Closed-walk bounds for the Γ-matrix Kitaev model on a modulated square lattice, K = (3, 1)

Spins 3/2, each with five anticommuting Hermitian matrices Γ that square to 1, sit on an infinite square lattice with a periodic pattern of couplings. Its 2D cell has three sites (A1, A2, B), and A2(−1,0) is A2 shifted by (−1,0) cells. Each cell's six bonds form two symmetry classes:
class 1, K₁ = 3: A1–A2, A1–A2(−1,0) (making chains)
class 2, K₂ = 1: A1–B(0,1), A1–B(−1,1), A2–B, A2–B(1,0) (making one-dimensional strands)
A site uses a different Γ for each of its bonds in H = Σ K ΓᵢΓⱼ. Bound the ground-state energy per site, e, without assuming a flux sector.

Bounds are rounded outwards (lower ones down, upper ones up), and any percentage after “over” down. Gaps come from the printed bounds.

Kitaev's mapping turns H into free Majorana fermions with conserved bond signs uᵢⱼ = −uⱼᵢ = ±1. For the best signs, e = −⟨|ε|⟩/2, averaged over the eigenvalues ε of Mᵢⱼ = iKuᵢⱼ. Row sums show |ε| ≤ 8. The moments μₙ = ⟨εⁿ⟩ count closed walks, and odd loops cancel against their reverses. Let w₁, w₂, w₃, w₄ be the mean product of iu around these loops, from −1 (π flux) to 1:
w₁: A1–A2–B–A2(−1,0), two squares a cell
w₂: A1–B(0,1)–A2(−1,1)–B(−1,1), one square a cell
w₃: A1–A2–B(1,0)–A1(1,−1)–B–A2(−1,0), four hexagons a cell
w₄: A1–A2(−1,0)–B–A2–A1(1,0)–B(0,1), two hexagons a cell
With ΣK² = 20 at A1 and 4 at B,
  μ₂ = 44/3
  μ₄ = 1300/3 + 48w₁ + (8/3)w₂
  μ₆ = 43640/3 + 3168w₁ + 176w₂ + 144w₃ + 72w₄
  μ₈ = 516532 + 167232w₁ + 9888w₂ + 12864w₃ + 7200w₄ + (19472/3)v
where −1 ≤ v ≤ 1 averages the 27 further loops a cell that 8 steps can trace.

Cauchy–Schwarz gives e ≥ −√μ₂/2 ≥ −1.9149. An even polynomial that touches t = |ε| from above at 2 and 11/2 uses more:
  130196 + 46533t² − 1272t⁴ + 16t⁶ − 148500t = (t − 2)²(2t − 11)²(269 + 60t + 4t²) ≥ 0.
Averaging gives 148500⟨|ε|⟩ ≤ 1482680/3 − 10368w₁ − 576w₂ + 2304w₃ + 1152w₄, which is at most 1525880/3, at w₁ = −1, w₂ = −1, w₃ = 1 and w₄ = 1. So e ≥ −38147/22275 > −1.7126.

For a trial sector, take u = 1 along each bond as listed, but −1 on A1–A2, A1–B(0,1), A1(0,1)–A2(−1,1) and A1(0,1)–B(0,2), repeated by (2,0) and (1,−1). Then w₁ = −1, w₂ = −1, w₃ = 1 and w₄ = 1, and this sector has μ₄ = 1148/3 and μ₆ = 34256/3. Hölder's inequality gives e ≤ −√(μ₂³/μ₄)/2 ≤ −1.4356, and polynomials under |ε| of degree 8 and 60 give −1.5673 and −1.6575. An uncertified band sum is −1.6587.

Any even polynomial above |ε| on [0, 8] bounds e from below once every loop is given its worst flux. A linear program picks one of each degree, and Sturm's theorem checks it. The last two columns describe the uncertified optimum, and like the gap they use the loop relations.
degree | loop types | e ≥ | with loop relations | relative gap to −1.6575 | touches at t | w₁, w₂, w₃, w₄
2 | 0 | −1.9149 | −1.9149 | 16% | 3.8 | –
4 | 2 | −1.8281 | −1.8281 | 10% | 3.4, 8.0 | −1, −1
6 | 4 | −1.7125 | −1.7125 | 3.3% | 2.0, 5.5 | −1, −1, 1, 1
8 | 17 | −1.7086 | −1.7031 | 2.8% | 1.9, 5.4, 8.0 | −1, −1, 1, 1
10 | 52 | −1.6941 | −1.6793 | 1.3% | 1.4, 4.1, 5.8 | −1, −1, 1, 1
The 1936 loop relations at degree 10 are among the linear inequalities that follow when two loops' signs fix that of a third.

The best lower bound is the table's entry for degree 10 with loop relations, from a separate polynomial that isn't printed. So −1.6793 ≤ e ≤ −1.6575. At degree 10 with the loop relations, w₁ ≥ −0.58 would force e ≥ −1.6572, so over 79% of those squares have π flux; and w₂ ≥ 0.29 would force e ≥ −1.6573, so over 35% of those squares have π flux; and w₃ ≤ −0.29 would force e ≥ −1.6573, so over 35% of those hexagons have zero flux. The 0.0218 between the bounds is too wide for this energy argument to fix the sign of w₂ or w₃. Only w₁, w₂ and w₃ were tested in this way.